Moment bounds for a linear bridge between formally t₂g² and t₂g³ ions

The cluster has eight orbitals and nine electrons, with model parameters in eV:
- ions A and B: orbitals xz, yz and xy at ε = −16; U = 8, J = 1
- ligand L: orbitals x and y at ε = −6; U = 3, J = 0.6
Each atom has Σ εᵢnᵢ + U Σ nᵢ↑nᵢ↓, plus Kanamori's (U − 5J/2)nᵢnⱼ − 2J Sᵢ·Sⱼ + J(c†ᵢ↑c†ᵢ↓cⱼ↓cⱼ↑ + h.c.) for each pair of its orbitals. The hopping −t Σσ (c†ᵢσ cⱼσ + h.c.) has t = 0.4 for A(xz)–L(x), A(yz)–L(y), B(xz)–L(x) and B(yz)–L(y).

E(S) is this finite model's lowest energy with total spin S, measured from −78 eV, the rounded minimum without hopping. Do high-degree operators on single atoms or bilinears between atoms give the better lower bound?

Bounds are rounded outwards (lower ones down, upper ones up). Gaps and percentages come from the printed numbers, and those marked ≤ are rounded up.

Writing n(s) for n electrons with spin s, the interacting atoms have these lowest energies at and near their fillings:
- A and B: 2(0) at −25; 2(1) at −27; 3(1/2) at −30; 3(3/2) at −33; 4(0) at −27; 4(1) at −29
- L: 1(1/2) at −6; 2(0) at −9.6; 2(1) at −10.8; 3(1/2) at −12; 4(0) at −12

Without hopping, a lowest state has 3(3/2) on A, 3(1/2) on L and 3(3/2) on B, at −33 − 12 − 33. With it, numerical eigenvectors give E(1/2) ≤ −0.14042, E(3/2) ≤ −0.15586, E(5/2) ≤ −0.17112 and E(7/2) ≤ −0.0608. For certified lower bounds we minimize ⟨H⟩ over symmetric moments that make ⟨X†Y⟩ positive semidefinite for X and Y in one list for the whole cluster, in a state annihilated by Σnᵢ − 9, by the total Sᶻ − S and S⁺, and by operators that lead to an impossible sector. The list always has 1, c, c† and the bilinears within each atom.

One route adds the bilinears between atoms, which gives the D, Q and G conditions. The other makes each interacting atom's density matrix positive, and adds the spin-½ parts of its cubic operators c†cc and quintic ones c†c†ccc, with adjoints, in which just one orbital, a hopping one, appears an odd number of times. For example, with A's orbitals numbered in order, the commutator of c₁↑ with that atom's energy is −16c₁↑ + 8n₁↓c₁↑ + 5n₂↑c₁↑ + 6n₂↓c₁↑ − S⁻₂c₁↓ + c†₁↓c₂↓c₂↑ + 5n₃↑c₁↑ + 6n₃↓c₁↑ − S⁻₃c₁↓ + c†₁↓c₃↓c₃↑. Spin dressing adds Sᶻc↑ + S⁻c↓, with an ion's spin and another atom's hopping electron.

constraints | moments for each S | seconds | E(1/2) ≥ | E(3/2) ≥ | E(5/2) ≥ | gap/|E(5/2)|
atomic density matrices | 135, 135, 135 | 0.6 | −1.960 | −1.798 | −1.388 | 711%
those + cubic | 283, 283, 283 | 1.5 | −0.364 | −0.354 | −0.2675 | 56%
those + cubic + quintic | 1373, 1373, 1373 | 27 | −0.306 | −0.298 | −0.2445 | 43%
DQG | 208, 208, 208 | 1.1 | −0.2201 | −0.2197 | −0.1742 | 1.8%
DQG + atomic density matrices | 249, 249, 249 | 2.1 | −0.2201 | −0.2194 | −0.1742 | 1.8%
both routes | 1451, 1451, 1451 | 30 | −0.2108 | −0.2097 | −0.17180 | 0.40%
both + spin dressing | 1659, 1659, 1659 | 49 | −0.1645 | −0.1785 | −0.17180 | 0.40%

For the sextet, which hopping takes down to −0.171 eV, the atomic route leaves 24 times the gap that DQG does. The trial states put the quartet 15.26 meV above the sextet, but the best bracket on E(3/2) is 22.64 meV wide, so the table doesn't prove that order. These are some uncertified optimal moments for S = 5/2, each rounded on its own, where a hop is Σσ (c†c + h.c.).

mean of | first row | with cubic | DQG | last row | trial state, symmetrized
electrons in A(xz) | 1.000 | 1.004 | 1.002 | 1.002 | 1.002
electrons in A(xy) | 1.000 | 1.000 | 1.000 | 1.000 | 1.000
electrons in L(x) | 1.500 | 1.491 | 1.496 | 1.496 | 1.497
spin squared on A | 3.719 | 3.698 | 3.722 | 3.724 | 3.725
hop A(xz)–L(x) | 0.906 | 0.338 | 0.220 | 0.216 | 0.214
spin product of A and B | 0.540 | 1.045 | 2.216 | 2.215 | 2.228

Scaling every hopping changes the comparison as follows.

S | factor | E(S) ≤ | with cubic | gap | DQG | gap
1/2 | 0.25 | −0.0087 | −0.0235 | 170% | −0.0138 | 59%
1/2 | 0.5 | −0.0349 | −0.0932 | 167% | −0.0551 | 58%
1/2 | 2 | −0.5716 | −1.333 | 133% | −0.873 | 53%
1/2 | 4 | −2.3863 | −4.225 | 77% | −3.171 | 33%
3/2 | 0.25 | −0.0097 | −0.0228 | 135% | −0.0137 | 41%
3/2 | 0.5 | −0.0388 | −0.0907 | 134% | −0.0549 | 41%
3/2 | 2 | −0.6300 | −1.293 | 105% | −0.867 | 38%
3/2 | 4 | −2.5348 | −4.100 | 62% | −3.127 | 23%
5/2 | 0.25 | −0.010674 | −0.0154 | 44% | −0.010710 | ≤0.34%
5/2 | 0.5 | −0.04271 | −0.0643 | 51% | −0.04301 | 0.70%
5/2 | 2 | −0.6842 | −1.030 | 51% | −0.7061 | 3.2%
5/2 | 4 | −2.5969 | −3.319 | 28% | −2.6496 | 2.0%